Moment hierarchy for a compass–Γ-type model on the Cairo pentagonal lattice, K = (−1, −1, −1), Γ = −0.3

Spins 1/2 with Pauli matrices σ = (X, Y, Z) sit on the infinite Cairo pentagonal lattice (the dual of the tiling 3².4.3.4). Its 2D cell has six sites (A1, A2, B1 to B4), and B3(0,−1) is B3 shifted by (0,−1) cells. Each cell's ten bonds form three symmetry classes:
class 1, K₁ = −1: x-bonds A1–B1, A1–B2, A2–B3(0,−1), A2–B4 (making three-site paths)
class 2, K₂ = −1: y-bonds A1–B3, A1–B4(−1,0), A2–B1(1,−1), A2–B2 (making three-site paths)
class 3, K₃ = −1: y-bonds B1–B2(0,1), B3–B4 (making dimers)
H = Σ K σᵞᵢσᵞⱼ + Γ Σ (σᵅᵢσᵝⱼ + σᵝᵢσᵅⱼ) counts each bond once, with Γ = −0.3. Here γ is the bond's own axis, and α and β are the other two. Bound the ground-state energy per site, e.

Bounds and proved ranges are rounded outwards (lower ends down, upper ends up). Gaps and percentages come from the printed numbers.

Let k₁, k₂, k₃ be the means of ⟨σᵞσᵞ⟩ over each class and g₁, g₂, g₃ those of ⟨σᵅσᵝ + σᵝσᵅ⟩ over each class. Then e = −(2/3)k₁ − (2/3)k₂ − (1/3)k₃ − 0.2 g₁ − 0.2 g₂ − 0.1 g₃. One bond is diagonal in Bell states, with levels 1, 1, −0.4, −1.6. Term by term, e ≥ −(5/3) × 1.6 > −2.6667.

Any state bounds e from above. These repeat a unit along the given cell vectors, perhaps with commuting or disjoint gates on top, so that interval arithmetic can evaluate them on the infinite lattice.
optimized unit | repeated by | e ≤
six unentangled spins | (1,0) (0,1) | −1.0533
six spins with 10 commuting gates exp(−iθSᶻSᶻ), one a bond, in local axes | (1,0) (0,1) | −1.2401
one 12-site cluster | (1,1) (1,−1) | −1.2049
one 12-site cluster joined by three 4-site gates | (1,1) (1,−1) | −1.2692

The matrix ⟨P†Q⟩ over any list of operators is positive semidefinite in every state. A ground state averaged over symmetries keeps its energy, so entries can be equated under translations and 4 point operations, and many vanish or coincide by spin symmetries and time reversal. Optimizing over the remaining entries, or moments, is a semidefinite program, whose dual certificate is verified in interval arithmetic. Lists are centred on A1 and B1, with 1 included, and reach is the sum of an operator's sites' distances from the centre, in bonds. For example, with A1, B1, B3, B2 as sites 0 to 3, the matrix's real part includes
P \ Q | X₀ | X₁ | X₃ | iZ₀Z₁ | iZ₀Z₃
X₀ | 1 | k₁ | k₁ | ⟨Y₀Z₁⟩ | ⟨Y₀Z₁⟩
X₁ | k₁ | 1 | ⟨X₁X₃⟩ | ⟨Z₀Y₁⟩ | 0
X₃ | k₁ | ⟨X₁X₃⟩ | 1 | 0 | ⟨Z₀Y₁⟩
iZ₀Z₁ | ⟨Y₀Z₁⟩ | ⟨Z₀Y₁⟩ | 0 | 1 | ⟨Z₁Z₃⟩
iZ₀Z₃ | ⟨Y₀Z₁⟩ | 0 | ⟨Z₀Y₁⟩ | ⟨Z₁Z₃⟩ | 1

rung | operators added (how many at each centre) | moments | e ≥ | relative gap to −1.2692 | seconds
1 | X, Y, Z to reach 1 (15+12); H's own bond strings to reach 1 (12+9) | 81 | −1.5046 | 19% | <0.1
2 | X, Y, Z to reach 2 (39+36); H's own bond strings to reach 4 (48+42) | 714 | −1.4973 | 18% | 0.2
3 | other Pauli strings on bonds to reach 1 (24+18) | 1344 | −1.3957 | 10% | 0.8
4 | X, Y, Z to reach 8 (435+429) | 4935 | −1.3436 | 5.9% | 88

Starting from rung 3's −1.3957, each group of operators is either dropped or extended by one shell, and the extensions' gains were used to choose rung 4:
operators | e ≥ if dropped | next reach (how many) | moments | e ≥ if extended
X, Y, Z | −1.4973 | 3 (75+72) | 1662 | −1.3677
H's own bond strings | −1.3972 | 5 (84+78) | 2541 | −1.3956
other Pauli strings on bonds | −1.4973 | not run | – | –
Of the extensions that were run, that of X, Y, Z gains most, 0.028 or 22% of that rung's gap.

Rung 4 raises the −2.6667 found by hand to −1.3436, with a separate certificate that isn't printed. So −1.3436 ≤ e ≤ −1.2692, which is 0.2159 to 0.2903 below the unentangled state's −1.0533. Diagonalizing 12 sites with periods (1,1) (1,−1) gives an uncertified −1.2975. Minimizing and maximizing a mean under rung 3 and e ≤ −1.2692 bounds it too.
symmetry-averaged mean | rung 4, uncertified | best trial state | proved range
k₁ | 0.439 | 0.372 | 0.089 to 0.766
k₂ | 0.616 | 0.631 | 0.224 to 0.917
k₃ | 0.703 | 0.711 | not run
g₁ | 0.809 | 0.789 | not run
g₂ | 0.743 | 0.654 | not run
g₃ | 0.954 | 0.752 | −0.387 to 1.575

At other values of Γ, rung 3 and a state with commuting gates, its repeating unit and angles chosen afresh for each row, give these bounds, beside some of the rung's uncertified means:
Γ | e ≥ | e ≤ | relative gap | g₁ | g₂ | g₃
−0.9 | −2.3687 | −2.0578 | 15% | 0.96 | 0.94 | 1.28
−0.7 | −2.0323 | −1.7682 | 15% | 0.96 | 0.91 | 1.26
−0.5 | −1.7042 | −1.4882 | 15% | 0.93 | 0.87 | 1.21
−0.1 | −1.1626 | −1.0987 | 5.8% | 0.42 | 0.35 | 0.57
0.1 | −1.1626 | −1.0987 | 5.8% | −0.42 | −0.35 | −0.57
0.5 | −1.7042 | −1.4882 | 15% | −0.93 | −0.87 | −1.21